A two-dimensional donor with mass ratio 20, odd in x and z: a short moment bootstrap, with its complete proof

An electron moves in the xz plane at distance r from a charge 1 fixed at the origin, and at distance ρ from the z axis. Its mass is 20 along z and 1 across, so throughout, the z terms of ∇² and of products of gradients are divided by 20. E is the lowest level that is odd in x and z. In the crystal's effective atomic units
  H = −∇²/2 + V, with V = −1/r.
A large variational calculation gives a computed E, which guides the searches but is not used in the proofs. The task is to bound E from both sides without a basis set, by a proof that can be checked by hand.

The configurations are 0 ≤ ρ ≤ r. The lowest state is unique and has no nodes beyond those that its symmetry forces, so it is χ times a function of r and ρ², where χ = xz. As ∇²χ = 0, ∇²(χf) = χΔf, where Δf = ∇²f + 2∇χ·∇f/χ. Then, off the axis,
  |∇r|² = 1/20 + 19ρ²/(20r²), |∇ρ|² = 1, ∇r·∇ρ = ρ/r, Δr = 31/(10r) − 19ρ²/(20r³), Δρ = 2/ρ.

Let ψ be the lowest state, ⟨X⟩ the mean of X with weight |ψ|², and g = ∇ ln(ψ/χ). For any function f, ⟨f(H − E)⟩ = 0, which after integrating by parts reads
  ⟨f|g|²/2 + f(V − E) − Δf/4⟩ = 0.
For any vector field Y, integrating by parts gives
  ⟨Y·g + div Y/2⟩ = 0,
where div includes the weight |χ|², so that div(h∇v) = ∇h·∇v + hΔv. Here Y and ∇f must stay bounded near the charges, have no jumps, and grow at most like a power, so that no boundary term is left. The bootstrap keeps a few of these identities, forgets that they come from a wave function, and allows any probability distribution of the configuration and of g that satisfies them. The bound is the lowest energy of any allowed distribution. An identity that this distribution already satisfies can't improve it alone. One that it violates may not either, if other distributions tie with it. To prove a bound, add the identities with multipliers, so that f and Y become sums, and κ multiplies the virial theorem, ⟨|g|²/2 − V′/2⟩ = 0, where V′ is the derivative of V with respect to a dilation, which multiplies each term by its degree in length. Completing the square in g gives
  ⟨f(V − E) − κV′/2 − Δf/4 + div Y/2 − |Y|²/(2(f + κ))⟩ ≤ 0, provided that f ≥ 0 and f + κ ≥ 0.
So if the function in these brackets is nowhere negative with E₀ in place of E, then (E − E₀)⟨f⟩ ≥ 0, and E ≥ E₀. “Proved” means that this was verified rigorously for all configurations by Bernstein subdivision. Proved bounds are rounded outwards, the window comes from the printed bounds, and its percentage is rounded up. Limits are for ε → 0⁺, and a vanishing probability can still add to a mean that is large there. The distributions are rounded, so they meet even the kept identities only to within about 3% of their terms.

Each round scans a list of 11 simple identities for single additions, taking each f with its matching Y. It also looks for groups, by adding all the identities up to some degree and, if they gain, dropping the least useful in turn. It sets aside additions that gain too little, are numerically doubtful, or would bring more than 6 new identities or 11 in all. Of the rest it keeps the one with the largest estimate of ln(old gap/new gap)/(n + 1), even if another has a better bound. Here n is the number of identities added, and the gap is to the computed E. Any other additions shown are picked afterwards, and only if their bounds are worse and don't nearly tie. The tests on the distributions also come afterwards, and play no part in the choice.

Start with (1) and (2):
  (1) f = 1: ⟨|g|²⟩/2 − ⟨1/r⟩ − E = 0.
  (2) Y = ∇r: ⟨∇r·g⟩ + 31⟨1/r⟩/20 − 19⟨ρ²/r³⟩/40 = 0.
With f = 1 and Y = 0.931∇r, E ≥ −0.434 is proved.
The allowed distribution with the lowest energy is about this one (computed), which no wave function has:
  probability 1 at r = 2, ρ = 2 (perpendicular to the axis), with g = −0.931∇r
  probability 0.37ε at r = ε, ρ = ε (at the origin, perpendicular to the axis), with g = −0.931∇r

Round 1. Some of the candidate identities, tested on this distribution with E = −0.434:
  (3) Y = ρ∇ρ: ⟨ρ∇ρ·g⟩ + 3/2 = 0.
    Here the left side is −1.86 + 1.50 ≈ −0.36.
  (4) f = r: ⟨r|g|²⟩/2 − 31⟨1/r⟩/40 + 19⟨ρ²/r³⟩/80 − 1 − E⟨r⟩ = 0.
    Here the left side is 0.87 − 0.67 + 0.21 − 1.00 + 0.87 ≈ 0.28.
  (5) Y = r∇r: ⟨r∇r·g⟩ + 63/40 = 0.
    Here the left side is −1.86 + 1.58 ≈ −0.28.
  (6) The virial theorem, from ⟨[H, G]⟩ = 0 for the generator G of dilations: ⟨|g|²⟩/2 − ⟨1/r⟩/2 = 0.
    Here the left side is 0.433 − 0.435 ≈ −0.002.
  (7) f = ρ²: ⟨ρ²|g|²⟩/2 − 3/2 − ⟨ρ²/r⟩ − E⟨ρ²⟩ = 0.
    Here the left side is 1.73 − 1.50 − 2.00 + 1.74 ≈ −0.03.
  (8) Y = ρ²∇r: ⟨ρ²∇r·g⟩ + 51⟨ρ²/r⟩/20 − 19⟨ρ⁴/r³⟩/40 = 0.
    Here the left side is −3.72 + 5.10 − 0.95 ≈ 0.43.
  (9) f = r²: ⟨r²|g|²⟩/2 − 63/40 − ⟨r⟩ − E⟨r²⟩ = 0.
    Here the left side is 1.73 − 1.58 − 2.00 + 1.74 ≈ −0.11.
  (10) Y = r²∇r: ⟨r²∇r·g⟩ + 8⟨r⟩/5 + 19⟨ρ²/r⟩/40 = 0.
    Here the left side is −3.72 + 3.20 + 0.95 ≈ 0.43.
Adding identities to those kept so far would give (computed):
  (3), (4) and (5): E ≥ −0.365
  (6): no gain (meaning under about 1% of what is left to gain)
  (7) and (8): no gain
  (9) and (10): no gain
Keep (3), (4) and (5). Leaving one of them out would give, for example (computed):
  (3) and (4) alone: no gain
  (4) and (5) alone: no gain
With f = 1 + 1.84r and Y = (2 + 7r)∇r − 5.43ρ∇ρ, E ≥ −0.368 is proved.
The allowed distribution with the lowest energy is about this one (computed), which no wave function has:
  probability 1 at r = 0.83, ρ = 0.83 (perpendicular to the axis), with g = −3.09∇r + 1.78∇ρ
  probability 0.5ε at r = 1/ε, ρ = 1/ε (far away, perpendicular to the axis), with g = −3.8∇r + 2.95∇ρ
  probability 0.39ε at r = 1/ε, ρ = 0 (far away, along the axis), with g = −3.8∇r

Round 2. Some of the candidate identities, tested on this distribution with E = −0.368:
  (9) as above.
    Here the left side tends to +∞.
  (10) as above.
    Here the left side tends to −∞.
  (7) as above.
    Here the left side tends to +∞.
  (8) as above.
    Here the left side tends to −∞.
Adding identities to those kept so far would give (computed):
  (9) and (10): E ≥ −0.300
  (7) and (8): E ≥ −0.361
Keep (9) and (10). Leaving one of them out would give, for example (computed):
  (9) alone: E ≥ −0.325
With none left out, the optimum is near f = 1 + 0.877r + 0.36r² and Y = (1.37 + 8.4r + 0.278r²)∇r − 7.42ρ∇ρ.
The search goes on, and adds identities in one more round. A short proof is then sought for each round in turn, from the last back, and this is the latest round that gives one. The best bound proved along the way, by Bernstein subdivision, is E ≥ −0.269, with f = 1 + 0.45r + 0.702r² − 0.7ρ² and Y = (1.159 + 5r + 0.09r² − 0.09ρ²)∇r − 4.654ρ∇ρ.

For a short proof, settle for E₀ = −0.31. Try larger and larger scales for the multipliers, rounding them to whole numbers one at a time and optimizing the rest again. The shortest proof found has f = 19 + 23r + 8r² and Y = (30 + 199r + 6r²)∇r − 174ρ∇ρ. Then
  Δf = 713/(10r) − 437ρ²/(20r³) + 252/5
  div Y = 93/r − 57ρ²/(2r³) + 2097/20 + 96r/5 + 57ρ²/(10r)
  |Y|² = (30 + 199r + 6r²)²/20 + 19ρ²(30 + 199r + 6r²)²/(20r²) − 348ρ²(30 + 199r + 6r²)/r + 30276ρ²
  U = f(V − E₀) − Δf/4 + div Y/2 = 9.675/r − 8.7875ρ²/r³ + 22.715 + 8.73r + 2.85ρ²/r + 2.48r²
No term of f is negative, so it remains to show that 2fU ≥ |Y|². Multiply by D = 200r³, which is positive:
  2DU = 3870r² − 3515ρ² + 9086r³ + 3492r⁴ + 1140r²ρ² + 992r⁵
  D|Y|² = 9000r³ + 171000rρ² + 119400r⁴ + 180600r²ρ² + 399610r⁵ − 202610r³ρ² + 23880r⁶ + 36120r⁴ρ² + 360r⁷ + 6840r⁵ρ²
  N = D(2fU − |Y|²) = 73530r² − 66785ρ² + 252644r³ − 251845rρ² + 186886r⁴ − 187060r²ρ² − 227758r⁵ + 228830r³ρ² + 26872r⁶ − 27000r⁴ρ² + 7576r⁷ − 6840r⁵ρ²
N/(Df²) is lowest near r = 1.8, ρ = 1.8, so try simple squares, including some that are small there, along with factors that can't be negative in any configuration, and choose among them by linear programming:
  N = 2r²(3700 + 53r)(5 − 2r)²(r² − ρ²) + 7000r(6 − r²)²(r² − ρ²) + 4r(2 − r)²(25ρ² + 38r⁴) + 5(13357 + 49r + 332r² + 124r³)(r² − ρ²) + 6745r² + 399r³ + 226r⁴ + 364r⁵ + 480r⁴ρ² + 584r⁵ρ²
In the final forms, every term is a product of squares and of factors that are nonnegative in the allowed ranges, so N ≥ 0 everywhere, and E ≥ −0.31.

For an upper bound, try ψ = χP exp(−S), with S = αr and P a polynomial. With the parameters optimized (computed), a constant polynomial gives −0.1524. Add up to three more terms, one at a time, for as long as each closes at least 5% of the gap to the computed E and leaves the working short.
For the first of them, eight candidates are tried. The best, and a few of those that do clearly worse, would give:
  ρ²: −0.1925
  r²: −0.1524
  r² − ρ²: −0.1739
  r: −0.1524
Keep ρ².
The other seven are tried for the next term, and are listed in the same way:
  r²: −0.1991
  r³: −0.1983
  r² − ρ²: −0.1991
  ρ⁴: −0.2056
  rρ²: −0.1932
Keep ρ⁴.
The other six are tried for the next term, and are listed in the same way:
  r: −0.2075
  r⁴: −0.2094
  r² − ρ²: −0.2056
  rρ²: −0.2190
  r³: −0.2075
Keep rρ².

Take S = 5r/3 and P = 7 + 10ρ² + ρ⁴ − 4rρ². By the variational principle E ≤ ⟨WP² + |∇P|²/2⟩/⟨P²⟩, where ⟨X⟩ is now the mean of X with weight |χ|² exp(−2S). Here
  W = V + ΔS/2 − |∇S|²/2 = 19/(12r) − 19ρ²/(24r³) − 5/72 − 95ρ²/(72r²)
  P² = 49 + 140ρ² − 56rρ² + 114ρ⁴ − 80rρ⁴ + 16r²ρ⁴ + 20ρ⁶ − 8rρ⁶ + ρ⁸
  |∇P|²/2 = 200ρ² − 160rρ² − 80ρ⁴/r + 32r²ρ² + 38ρ⁶/(5r²) + 562ρ⁴/5 − 32rρ⁴ − 16ρ⁶/r + 8ρ⁶
Averaged over directions with weight |χ|², ρ² → r²/2, ρ⁴ → 5r⁴/16, ρ⁶ → 7r⁶/32, ρ⁸ → 21r⁸/128 and ρ¹⁰ → 33r¹⁰/256. The radial integral has the weight r⁵, with r from 0 to ∞. Every integrand is then a polynomial times an exponential, and ∫rⁿ exp(−kr) = n!/kⁿ⁺¹.
With the exact means, ⟨P²⟩ ≈ 399.36 and ⟨WP² + |∇P|²/2⟩ ≈ −87.061, which proves E ≤ −0.2180.

Together, −0.31 ≤ E ≤ −0.2180, a window of 0.092. The continuum for this symmetry starts at 0, so the state is bound, and the window is at most 43% of its binding energy.